Temple and Lehmann bounds for a Coulomb-plus-logarithmic potential for strangeonium in the p wave

In the continuum in three dimensions, H = −2∇² + V(r), in GeV and GeV⁻¹, for two quarks of mass 0.5, with V(r) = −0.3/r + 0.6 ln r. Bound the lowest level E with ℓ = 1, using N-term polynomials in r times r² e^(−0.4r) or in r² times r² e^(−0.035r²) as reduced radial functions. Errors are relative to the kinetic energy.

Bounds are rounded outwards (lower ones down, upper ones up), and Temple's parameter ρ is rounded down. Errors and the gap come from the printed numbers.

Temple's bound, E ≥ ⟨H⟩ − σ²/(ρ − ⟨H⟩) with σ² = ⟨H²⟩ − ⟨H⟩², follows from (H − E)(H − ρ) ≥ 0. It needs a ρ above ⟨H⟩ and no higher than the rest of this sector's spectrum. Interval arithmetic shows V + 4/r² ≥ 1.7497 + 0.023232/sinh²(0.11r) − 1.06091832 sech²(0.11r). That Pöschl–Teller potential, a constant plus 2[α²s(s − 1)/sinh²(αr) − α²b(b + 1) sech²(αr)] with α = 0.11, s = 1.6 and b = 6.14, adds 2[−α²(b − s − 2n)²] to that constant for n nodes. It therefore has its second level at 1.7497 + 2[−(0.11·2.54)²] ≈ 1.5936, so take ρ = 1.59. For reference, node counting gives 1.287122068 < E < 1.287122069, with a kinetic energy near 0.330. The tables give the N-term Ritz upper bound, that state's variance and Temple bound, and Lehmann's lower bound. Brackets give errors from the middle of the node count's interval.

For u = r² e^(−0.4r), Hu/u = 2.9/r − 0.32 + 0.6 ln r. ⟨1/r⟩ = 1/5 = 0.2 and ⟨ln r⟩ ≈ 1.7292612, so ⟨H⟩ ≈ 1.2975567. The square is 8.41/r² − 1.856/r + 0.1024 + 0.36 ln²(r) + 3.48 ln(r)/r − 0.384 ln r, so ⟨H²⟩ ≈ 0.448533 − 0.371200 + 0.102400 + 1.156200 + 1.029566 − 0.664036 ≈ 1.701463 and σ² ≈ 0.017810. Temple subtracts 0.017810/0.29244 ≈ 0.06090.
With u normalized and ru added, the matrices of 1, H and H² are S ≈ [[1, 6.25], [6.25, 46.875]], H ≈ [[1.29756, 8.13473], [8.13473, 64.073]] and G ≈ [[1.70146, 10.5669], [10.5669, 88.6898]]. From the unrounded entries, Ritz's equation is λ² − 2.97111λ + 2.17145 ≈ 0. Lehmann's bound, the best Temple bound in the span, is the root below ρ of det(G − ρH − λ(H − ρS)), here λ² − 4.68414λ + 4.36272 ≈ 0.
N | Ritz | its σ² | its Temple bound | Lehmann
1 | 1.2976 (3.2%) | 0.0178 | 1.236 (15%) | 1.236 (15%)
2 | 1.2974 (3.1%) | 0.0202 | 1.228 (18%) | 1.2825 (1.4%)
3 | 1.2892 (0.63%) | 0.00301 | 1.2791 (2.4%) | 1.2859 (0.37%)
4 | 1.287193 (0.021%) | 0.0000866 | 1.28690 (0.067%) | 1.28695 (0.052%)
6 | 1.287136 (0.0042%) | 0.0000519 | 1.28696 (0.049%) | 1.287069 (0.016%)
8 | 1.287122152 (0.000025%) | 1.27×10⁻⁶ | 1.2871179 (0.0013%) | 1.2871197 (0.00072%)
At N = 8 (0.1 s), the Ritz state's innermost 1% of probability carries 91% of σ², and its outermost 1% carries 3%. The node count's ρ = 1.613 would take Lehmann's bound to 1.2871207 (0.00041%).

For u = r² e^(−0.035r²), Hu/u = −0.3/r + 0.7 − 0.0098r² + 0.6 ln r. ⟨1/r⟩ = 2√7/(15√π) ≈ 0.1990274, ⟨r²⟩ = 250/7 ≈ 35.71429 and ⟨ln r⟩ ≈ 1.681208, so ⟨H⟩ ≈ 1.299017. The square is 0.09/r² − 0.42/r + 0.49 + 0.00588r − 0.01372r² + 0.00009604r⁴ + 0.36 ln²(r) − 0.36 ln(r)/r + 0.84 ln r − 0.01176r² ln r, so ⟨H²⟩ ≈ 0.004200 − 0.083591 + 0.490000 + 0.033437 − 0.490000 + 0.171500 + 1.061658 − 0.110414 + 1.412215 − 0.790108 ≈ 1.698897 and σ² ≈ 0.011452. Temple subtracts 0.011452/0.29098 ≈ 0.03936.
Adding r²u gives S ≈ [[1, 35.7143], [35.7143, 1785.71]], H ≈ [[1.29902, 46.1057], [46.1057, 2506.24]] and G ≈ [[1.6989, 59.8255], [59.8255, 3607.27]]. From the unrounded entries, Ritz's equation is λ² − 3.00400λ + 2.21465 ≈ 0. Lehmann's is λ² − 3.26587λ + 2.52719 ≈ 0.
N | Ritz | its σ² | its Temple bound | Lehmann
1 | 1.2991 (3.6%) | 0.0115 | 1.259 (8.5%) | 1.259 (8.5%)
2 | 1.299 (3.6%) | 0.0114 | 1.259 (8.5%) | 1.259 (8.5%)
3 | 1.2888 (0.51%) | 0.00377 | 1.276 (3.4%) | 1.2781 (2.7%)
4 | 1.2887 (0.48%) | 0.00349 | 1.277 (3.1%) | 1.2783 (2.7%)
6 | 1.28753 (0.12%) | 0.001613 | 1.2821 (1.5%) | 1.2828 (1.3%)
8 | 1.28729 (0.051%) | 0.000924 | 1.2842 (0.89%) | 1.2845 (0.79%)
At N = 8 (0.6 s), the Ritz state's innermost 1% of probability carries 64% of σ², and its outermost 1% carries 4%.

With ρ = 1.59, the tables give at best 1.2871197 ≤ E ≤ 1.287122152, a gap of 0.00074%.